Branching on symmetry in a 2-RDM bound: 6 electrons in 7 orbitals of thionitrous acid

Thionitrous acid (HNOS, SMILES SN=O). Bond lengths in Å: N–O 1.20; S–H 1.34. We keep 6 electrons in 7 localized RHF/6-31G* orbitals, and freeze the other 26. Filled in the mean field: 1 = σ(S–H), 2 = π(N–O), 3 = p(S). Empty: 4 = π*(N–O), 5 = σ*(S–H), 6 = outer hybrid(S), 7 = outer hybrid′(S). Outer orbitals lie beyond the valence shells.

H = Σ h_pq E_pq + ½ Σ (pq|rs)(E_pq E_rs − δ_qr E_ps), where E_pq = a_p†a_q + b_p†b_q, and a and b annihilate up and down electrons. Our bounds are for this finite model, defined by these rounded integrals, with h_pq = h_qp, (pq|rs) = (qp|rs) = (rs|pq) and all others zero. Repulsion integrals under 8 were replaced by their mean field. All energies are in millihartree.
h11 = −2567, h22 = −2089, h33 = −2129, h44 = −1810, h55 = −1769, h66 = −1295, h77 = −1404, h15 = −128, h17 = 189, h23 = −57, h24 = −98, h26 = 17, h34 = 10, h36 = 285, h46 = −66, h57 = 12
(11|11) = 641, (11|22) = 204, (11|33) = 391, (11|44) = 242, (11|55) = 551, (11|66) = 395, (11|77) = 458, (22|22) = 592, (22|33) = 248, (22|44) = 551, (22|55) = 207, (22|66) = 220, (22|77) = 219, (33|33) = 451, (33|44) = 284, (33|55) = 374, (33|66) = 396, (33|77) = 431, (44|44) = 580, (44|55) = 239, (44|66) = 250, (44|77) = 254, (55|55) = 529, (55|66) = 364, (55|77) = 416, (66|66) = 384, (66|77) = 393, (77|77) = 456
(13|13) = 26, (15|15) = 134, (16|16) = 30, (17|17) = 59, (23|23) = 11, (24|24) = 172, (34|34) = 34, (35|35) = 19, (36|36) = 65, (37|37) = 68, (46|46) = 8, (56|56) = 33, (57|57) = 32, (67|67) = 16
(11|15) = −37, (11|17) = −110, (11|24) = 41, (11|34) = −40, (11|36) = −104, (11|46) = 26, (11|57) = −49, (22|15) = 22, (22|23) = −10, (22|24) = −61, (22|26) = −17, (22|34) = 77, (22|36) = −11, (33|15) = 70, (33|17) = −27, (33|24) = 39, (33|34) = −45, (33|36) = −80, (33|46) = 19, (33|57) = 10, (44|15) = 26, (44|17) = −10, (44|23) = 10, (44|24) = 26, (44|26) = −21, (44|34) = 76, (44|36) = −25, (44|46) = −8, (55|15) = −53, (55|17) = −67, (55|24) = 35, (55|34) = −37, (55|36) = −81, (55|46) = 20, (55|57) = −26, (66|15) = 64, (66|17) = −42, (66|24) = 33, (66|34) = −40, (66|36) = −80, (66|46) = 21, (77|15) = 59, (77|17) = −59, (77|24) = 38, (77|34) = −49, (77|36) = −85, (77|46) = 22, (77|57) = −9
(13|16) = −23, (13|35) = 19, (13|37) = 24, (13|56) = −24, (15|17) = −16, (15|34) = −13, (15|36) = −31, (15|46) = 8, (16|35) = −19, (16|37) = −19, (16|56) = 29, (17|36) = 28, (17|57) = 27, (23|24) = 40, (24|36) = −13, (24|46) = −16, (34|36) = 15, (35|37) = 20, (35|56) = −19, (36|46) = −16, (36|57) = 11, (37|47) = −17, (37|56) = −28

We want a narrow window on the energy E of the lowest singlet. Does symmetry help more than further positivity conditions? The variational 2-RDM (two-electron reduced density matrix) lower bound, or bootstrap, is a semidefinite program. Its unknowns are the one- and two-body moments (expectation values), and it minimizes ⟨H⟩ under conditions that the true state meets. The moments that it finds, the minimizer, need not be those of any state. They can be taken real, and averaged over spin rotations and the changes of orbitals' signs that leave H unchanged. We start with the sum rules ⟨N⟩ = 6, ⟨E_pq N⟩ = 6⟨E_pq⟩ and ⟨S²⟩ = 0, and with ⟨O†O⟩ ≥ 0 for every O that removes two electrons (the P condition), adds two (Q) or moves one (G). Our plan from the start is to branch on a symmetry. In the first step we compare that with some cheap conditions, and then we set a target for the gap. At each later step we try further conditions, going on to larger ones, up to a limit, if none gains much. We shortlist them by their results, and from that list keep the cheapest that meets the target, or else the cheapest that gains at least two thirds as much as the best.

For orbital 1, say, α1 = a1†a1, β1 = b1†b1, α1′ = 1 − α1, n1 = E11, m1 = 2 − n1, and s1 and d1 project on single and double occupation. A configuration lists the number of electrons in each orbital. The upper bound comes from a trial state, here the lowest singlet eigenvector, at −8653.069. Its main configurations, with their weights rounded down, are 2220000 93.5%, 2022000 4.3%, 0220200 0.77%, 2121000 0.22%, 2200002 0.18%, 2200020 0.15%. Numbers are computed in floating point unless they are called proved. Proved bounds are rounded outwards. Unproved energies and gains can be off by 1 in their last digit, as we round them so that they add up. Working uses the printed numbers, an expectation value given without working uses the unrounded moments, and a 0 may be a small number rounded.

Step 1. P, Q and G give −8657.373, which leaves a gap of 4.304. We show a few of the moments, rounded, in units of 10⁻⁴. We mostly pick ones that differ a lot from the trial state's, or that a test below depends on.
moment | meaning | trial state | minimizer
m1m2 | holes in σ(S–H) times holes in π(N–O) | 20 | 325
m1n4 | holes in σ(S–H) times electrons in π*(N–O) | 23 | 291
m2n4 | holes in π(N–O) times electrons in π*(N–O) | 1813 | 1838
m2n5 | holes in π(N–O) times electrons in σ*(S–H) | 18 | 366
n4n5 | electrons in π*(N–O) times electrons in σ*(S–H) | 22 | 348
E43² | a pair from p(S) to π*(N–O) | −467 | −885
E71² | a pair from σ(S–H) to outer hybrid′(S) | −455 | −686
Against the trial state, the minimizer changes the terms of H that move no electrons by +5.50. Among the others, it saves most on moving a pair from p(S) to π*(N–O) (−1.42), then a pair from σ(S–H) to outer hybrid′(S) (−1.36), then two electrons from σ(S–H) and p(S) to outer hybrid(S) and outer hybrid′(S) (−1.12).
With K = n4 + n5 + n6 + n7 electrons excited, ⟨K(K − 1)⟩/⟨K⟩ would be 1 for double excitations alone. It is 1.03 in the trial state and 1.97 in the minimizer, whose excitations come in larger bunches.

To find the numbered tests, we scan thousands of simple inequalities at the minimizer, and pick a few that it breaks, favouring short ones with a large estimated gain. For contrast, we sometimes add one that it meets.

(1) X = α1′ + α4 − α2′ takes integer values, so X(X − 1) ≥ 0.
⟨½X(X − 1)⟩ = ⟨α2′ − α1′α2′ + α1′α4 − α2′α4⟩ = 468 − 83 + 74 − 466 = −7, which is impossible. The trial state gives 1.3. Mixing in 7/8.3 ≈ 84% of the trial state would repair it, so alone it can close at most that much of the gap.

Erdahl's T1 condition is ⟨O†O + OO†⟩ ≥ 0 for any sum O of products of three annihilators. The three-body terms cancel. T2 is like T1, but for products of a creator followed by two annihilators. Braces limit O to some orbitals. Three sets in braces give the orbitals for each of O's three factors. Doublet or quartet limits O to that spin. We can ask that a few orbitals have a positive reduced density matrix, with only the electron numbers and spins that the other orbitals can complete. Its higher moments are new unknowns, shared with any other condition on those orbitals.
A condition's cost is its number of Lagrange multipliers: one for an equation or inequality, and r(r + 1)/2 for each spin block with r rows, which makes 3724 for P, Q and G. Its least eigenvalue is that of its matrix at the current minimizer, in the moments' units, with a row for each distinct product of operators. Its gain is the rise in the bound when we add it and solve again. A density matrix has a row for each allowed state. Higher moments are chosen to make the least eigenvalue as large as possible, even where kept conditions share them.
To search for good orbitals for a type of condition, we estimate the gains of many choices, solve with up to three of the most promising, and list the best. Other candidates may just take the orbitals of a numbered test. In all we solve with 14 conditions, and list 6.
condition | cost | least eigenvalue | gain
(1) alone | 1 | – | 0.042
(1) for every choice of orbitals | 105 | – | 0.042
density matrix of {2,3,4} | 105 | −5.4 | 0.979
T2 on {3,4}†{2,3}{2,4} | 126 | −20 | 0.315
quartet T1 on {1,3,4,5,6,7} | 210 | −9.1 | 0.231
T2 on {2,3,4} | 423 | −73 | 0.497

Now consider symmetry. Every term of H changes the number of electrons in {1,5,7} by an even amount, so an eigenstate can be taken to have a definite parity there, which is that of the number of singly occupied orbitals.
{1,5,7} is even in the trial state, which requires four inequalities. The minimizer does worst on s1 − s5 + s7 ≥ 0, with ⟨s1 − s5 + s7⟩ = 13 − 15 + 13 = 11, which passes this test.

We can add the density matrix of such a set with both parities, or branch: solve once with only its even states and once with only its odd ones, and take the lower of the two bounds.
orbitals | both parities | even | odd | gain
{1,5,7} | −8656.867 | −8656.747 | −8262.335 | 0.626
As planned, we branch on {1,5,7}, which gains less than the best of the conditions above, even though we put a low cap on their cost. The density matrix with both parities already gives 0.506 of that gain. Adding all of T1 instead would gain 2.921 at a cost of 6958. The odd branch is already above the trial state, so only the even one needs more work, and its gap is 3.678. We set a target of 0.4. From now on, a density matrix keeps only the states that can occur in that branch.

Step 2.
moment | meaning | trial state | minimizer
m2n5 | holes in π(N–O) times electrons in σ*(S–H) | 18 | 349
m3n4 | holes in p(S) times electrons in π*(N–O) | 60 | 272
n4n5 | electrons in π*(N–O) times electrons in σ*(S–H) | 22 | 337
E43² | a pair from p(S) to π*(N–O) | −467 | −848
E51² | a pair from σ(S–H) to σ*(S–H) | −1795 | −1857
⟨K(K − 1)⟩/⟨K⟩ is 1.91, against 1.03 in the trial state.

The negative eigenvalues of the whole T1 matrix, over spin orbitals, add up to −1138 in those units, with most weight on products of the orbitals 225 (11%), 144 (6%), 347 (6%) and 234 (6%). Those of T2 add up to −6086, led by 4†25 (7%), 2†14 (5%), 2†34 (4%) and 4†24 (3%).

(2) This tests the amplitude for moving a pair from p(S) to π*(N–O) with the T1 operators u = a2a4b4, v = a2b3a4 and w = a2a3b3, writing (u,v) for ⟨u†v + vu†⟩.
(u,u) = ⟨α2α4β4 + α2′α4′β4′⟩ = ⟨α2′ − α2′α4 − α2′β4 + α4β4⟩ = 466 − 465 − 452 + 463 = 12
(v,v) = ⟨α2β3α4 + α2′β3′α4′⟩ = ⟨α4 + α2′β3′ − α2′α4 − β3′α4⟩ = 477 + 58 − 465 − 67 = 3
(w,w) = ⟨α2α3β3 + α2′α3′β3′⟩ = ⟨1 − α2′ − α3′ − β3′ + α2′α3′ + α2′β3′ + α3′β3′⟩ = 10000 − 466 − 96 − 96 + 55 + 58 + 77 = 9532
(u,v) = ⟨b4†b3α2′ − b4†b3α4⟩ = 12 − 5 = 7
(u,w) = ⟨a4†b4†b3a3⟩ = −424
(v,w) = ⟨−a4†a3 + a4†a3α2′ + a4†a3β3′⟩ = −(−88) + 5 + 2 = 95
For O = 19u − 14v + w, (O,O) = 361(12) + 196(3) + 9532 − 532(7) + 38(−424) − 28(95) = −8044, which is impossible. The trial state gives 2198.

T2′ extends T2 by letting each of its two squares add its own single annihilators, on any of the same orbitals, to O.
We solve with 15 conditions, and list 8.
condition | cost | least eigenvalue | gain
(2) with any coefficients | 6 | −14 | 0.329
T1 on {2}{3,4}{3,4} | 11 | −16 | 0.367
T2′ on {6,7} | 81 | −0.98 | 0.001
density matrix of {2,3,4} | 105 | −4.4 | 0.929
T1 on {2,3}{4,6}{2,3,4} | 115 | −17 | 0.621
quartet T2 on {2,3,4,6} | 300 | −29 | 0.925
T2 on {3,4,6}†{2,3,4}{2,3,4} | 423 | −41 | 0.640
T2′ on {2,3,4}†{3,4}{2,3,4} | 510 | −60 | 0.723
We keep the density matrix of {2,3,4}, and the gap falls to 2.749.

Step 3.
moment | meaning | trial state | minimizer
m1m2 | holes in σ(S–H) times holes in π(N–O) | 20 | 426
m1n4 | holes in σ(S–H) times electrons in π*(N–O) | 23 | 390
E42² | a pair from π(N–O) to π*(N–O) | −4112 | −4125
E51² | a pair from σ(S–H) to σ*(S–H) | −1795 | −1855
E51E43 | electrons from σ(S–H) to σ*(S–H) and from p(S) to π*(N–O) | 334 | 597
⟨K(K − 1)⟩/⟨K⟩ is 1.76, against 1.03 in the trial state.

The negative eigenvalues of T1 add up to −1316, led by 144 (11%), 145 (9%), 225 (8%) and 236 (8%). Those of T2 add up to −5956, led by 2†14 (11%), 4†25 (7%), 1†22 (3%) and 1†23 (3%).

(3) This tests the amplitude for moving a pair from π(N–O) to π*(N–O) with the T1 operators u = a1a4b4 and v = a1a2b2.
(u,u) = ⟨α1α4β4 + α1′α4′β4′⟩ = ⟨α1′ − α1′α4 − α1′β4 + α4β4⟩ = 110 − 96 − 99 + 461 = 376
(v,v) = ⟨α1α2β2 + α1′α2′β2′⟩ = ⟨1 − α1′ − α2′ − β2′ + α1′α2′ + α1′β2′ + α2′β2′⟩ = 10000 − 110 − 467 − 467 + 106 + 107 + 451 = 9620
(u,v) = ⟨a4†b4†b2a2⟩ = −2062
For O = 5u + v, (O,O) = 25(376) + 9620 + 10(−2062) = −1600, which is impossible. The trial state gives 2564.

We solve with 32 conditions, and list 12. From a long list like this one we also drop some at random, but never the best of all.
condition | cost | least eigenvalue | gain
T2 on {1}†{2,4}{2,4} | 11 | −92 | 0.101
T2′ on {6,7} | 81 | −1.6 | 0.007
(3) for every choice of orbitals | 210 | – | 0.042
T1 on {1,2,4,6} | 220 | −64 | 0.102
T2 on {1,2,4}†{2,4}{1,2,4} | 345 | −133 | 0.134
T2′ on {1,2,4}†{2,4}{1,2,4} | 510 | −175 | 0.153
T2′ on {1,2,4} | 606 | −175 | 0.153
density matrix of {1,2,4,6} | 866 | −3.1 | 0.317
T1 on {1,3,5,6,7} | 875 | −15 | 0.510
T1 on {2,3}{1,2,3,4}{4,5,6,7} | 1252 | −19 | 0.386
T1 on {1,3,4,5,6,7} | 2695 | −26 | 1.154
quartet T2 on {1,2,3,4,6}†{1,3,4,5,6}{2,3,4,5,6} | 2850 | −85 | 0.797
We keep T1 on {1,3,4,5,6,7}, and the gap falls to 1.595.

Step 4. The unit is now 10⁻⁵.
moment | meaning | trial state | minimizer
m1m2 | holes in σ(S–H) times holes in π(N–O) | 197 | 2520
m1n4 | holes in σ(S–H) times electrons in π*(N–O) | 233 | 2714
m2n5 | holes in π(N–O) times electrons in σ*(S–H) | 181 | 2266
m2n6 | holes in π(N–O) times electrons in outer hybrid(S) | 100 | 563
E51² | a pair from σ(S–H) to σ*(S–H) | −17946 | −18304
Against the trial state, the minimizer changes the terms of H that move no electrons by +2.37. Among the others, it saves most on moving a pair from σ(S–H) to σ*(S–H) (−0.48), then a pair from p(S) to outer hybrid′(S) (−0.43), then two electrons from σ(S–H) and p(S) to π*(N–O) and σ*(S–H) (−0.39).
⟨K(K − 1)⟩/⟨K⟩ is 1.51, against 1.03 in the trial state.

The negative eigenvalues of T1 add up to −4809, led by 144 (10%), 236 (9%), 124 (9%) and 135 (8%). Those of T2 add up to −28812, led by 2†14 (7%), 4†25 (5%), 4†24 (3%) and 2†24 (2%).

(4) This tests the amplitude for moving two electrons from σ(S–H) and σ*(S–H) to π(N–O) and outer hybrid(S) with the T1 operators u = a2a3a6, v = a1a2a5 and w = a1a3a5.
(u,u) = ⟨α2α3α6 + α2′α3′α6′⟩ = ⟨α6 + α2′α3′ − α2′α6 − α3′α6⟩ = 401 + 79 − 144 − 358 = −22, which is already impossible
(v,v) = ⟨α1α2α5 + α1′α2′α5′⟩ = ⟨α5 + α1′α2′ − α1′α5 − α2′α5⟩ = 1028 + 647 − 937 − 575 = 163
(w,w) = ⟨α1α3α5 + α1′α3′α5′⟩ = ⟨α5 + α1′α3′ − α1′α5 − α3′α5⟩ = 1028 + 219 − 937 − 226 = 84
(u,v) = ⟨−a3†a6†a5a1⟩ = −56
(u,w) = ⟨a2†a6†a5a1⟩ = 59
(v,w) = ⟨−a3†a2α1′ + a3†a2α5⟩ = −(−117) + (−49) = 68
For O = 2u + v − w, (O,O) = 4(−22) + 163 + 84 + 4(−56) − 4(59) − 2(68) = −437, which is impossible. The trial state gives 138. So alone it can close at most 437/575 ≈ 76% of the gap.

(5) An orbital that is empty or doubly occupied acts as a spin ½ (Anderson's pseudospin), which adding a pair flips. W = ¼[(n6 − 1)(n7 − 1) + (E67² + E76²)] is a product of the pseudospins of outer hybrid(S) and outer hybrid′(S). It is ¼ or −¾ if neither is singly occupied, and otherwise 0. So W ≤ ¼(1 − s6).
⟨¼(1 − s6) − W⟩ = ⟨¼ n7 + ½ d6 − ¼ n6n7 − ½ E76²⟩ = ¼(766) + ½(236) − ¼(184) − ½(506) = 10.5, so it holds. The trial state gives 28.6.

A triangle inequality says that the probabilities of an occupation pattern on three spin orbitals and of its opposite have a nonnegative sum.
We solve with 20 conditions, and list 12.
condition | cost | least eigenvalue | gain
(4) alone | 1 | – | 0.010
(5) for every choice of orbitals | 42 | – | 0.000
T2 on {2,4,6}†{2,3}{1,3,4} | 681 | −87 | 0.065
all triangle inequalities | 728 | −22 | 0.002
T1 on {2,3,4,5,6} | 875 | −184 | 0.118
T1 on {2,3,4}{1,2,4,7}{1,2,3,6,7} | 1901 | −248 | 0.126
quartet T2 on {1,2,3,4,6}†{1,3,4,5,6}{2,3,4,5,6} | 2850 | −293 | 0.357
quartet T2 on {2,4,5,6,7}†{1,3,4,5,6,7}{2,3,4,5,6,7} | 5565 | −218 | 0.392
T2′ on {1,3,4,6}†{1,2,3,4}{2,3,4,5} | 6280 | −789 | 0.250
all of T1 | 6958 | −290 | 0.343
T2′ on {1,3,4,5,6} | 10455 | −250 | 0.380
T2 on {1,3,4,6,7}†{1,2,3,4}{2,3,4,5,6,7} | 23205 | −351 | 0.547
We keep quartet T2 on {2,4,5,6,7}†{1,3,4,5,6,7}{2,3,4,5,6,7}, and the gap falls to 1.203.

Step 5. The unit is now 10⁻⁴.
moment | meaning | trial state | minimizer
m1m2 | holes in σ(S–H) times holes in π(N–O) | 20 | 94
m1n4 | holes in σ(S–H) times electrons in π*(N–O) | 23 | 115
n4n5 | electrons in π*(N–O) times electrons in σ*(S–H) | 22 | 95
E73² | a pair from p(S) to outer hybrid′(S) | −870 | −922
E51E43 | electrons from σ(S–H) to σ*(S–H) and from p(S) to π*(N–O) | 334 | 478
⟨K(K − 1)⟩/⟨K⟩ is 1.26, against 1.03 in the trial state.

The negative eigenvalues of T1 add up to −85, led by 234 (13%), 236 (12%), 135 (7%) and 246 (6%). Those of T2 add up to −733, led by 3†15 (4%), 1†15 (3%), 4†24 (3%) and 5†15 (3%).

We solve with 5 conditions, and list 4.
condition | cost | least eigenvalue | gain
density matrix of {1,3,5,6} | 861 | −0.24 | 0.353
all of T1 | 6958 | −6.6 | 0.176
quartet T2 | 10878 | −6.6 | 0.557
T2 on {1,3,4,6,7}†{1,2,3,4}{2,3,4,5,6,7} | 23205 | −7.9 | 0.252
We keep quartet T2, and the gap falls to 0.646.

Step 6.
moment | meaning | trial state | minimizer
m1m2 | holes in σ(S–H) times holes in π(N–O) | 20 | 156
m1n4 | holes in σ(S–H) times electrons in π*(N–O) | 23 | 160
m2n5 | holes in π(N–O) times electrons in σ*(S–H) | 18 | 142
E51² | a pair from σ(S–H) to σ*(S–H) | −1795 | −1813
E42E63 | electrons from π(N–O) to π*(N–O) and from p(S) to outer hybrid(S) | 292 | 395
⟨K(K − 1)⟩/⟨K⟩ is 1.29, against 1.03 in the trial state.

The negative eigenvalues of T1 add up to −26, led by 236 (14%), 245 (12%), 246 (12%) and 224 (11%). Those of T2 add up to −261, led by 4†24 (14%), 2†24 (8%), 4†44 (8%) and 2†22 (6%).

condition | cost | least eigenvalue | gain
density matrix of {1,3,5,6} | 861 | −0.07 | 0.074
all of T1 | 6958 | −3.0 | 0.061
T2′ on {1,3,4,5,6,7} | 30201 | −12 | 0.374
We keep T2′ on {1,3,4,5,6,7}, and the gap falls to 0.272.

That meets the target. Without branching, the same additions and the density matrix of {1,5,7} with both parities would leave 0.273. For comparison, the even branch would leave 1.263 with all of T1 at a cost of 6958, or 0.040 with all of T2′ at a cost of 74781.

For the conditions that we kept, the Lagrange multipliers write H as a constant plus terms with nonnegative expectation values (a sum-of-squares certificate, too long to print). Rounding them and the trial state, checking in exact arithmetic and rounding the result outwards proves that the odd branch is at least −8262.336, and that −8653.341 ≤ E ≤ −8653.069.
Evaluating the certificate in the trial state shows where the remaining gap is, rounded so as to add up: 0.003 in P, 0.010 in Q, 0.095 in G, 0.025 in the density matrix of {2,3,4}, 0.054 in quartet T2 and 0.085 in T2′ on {1,3,4,5,6,7}. The other conditions have under 0.001 each.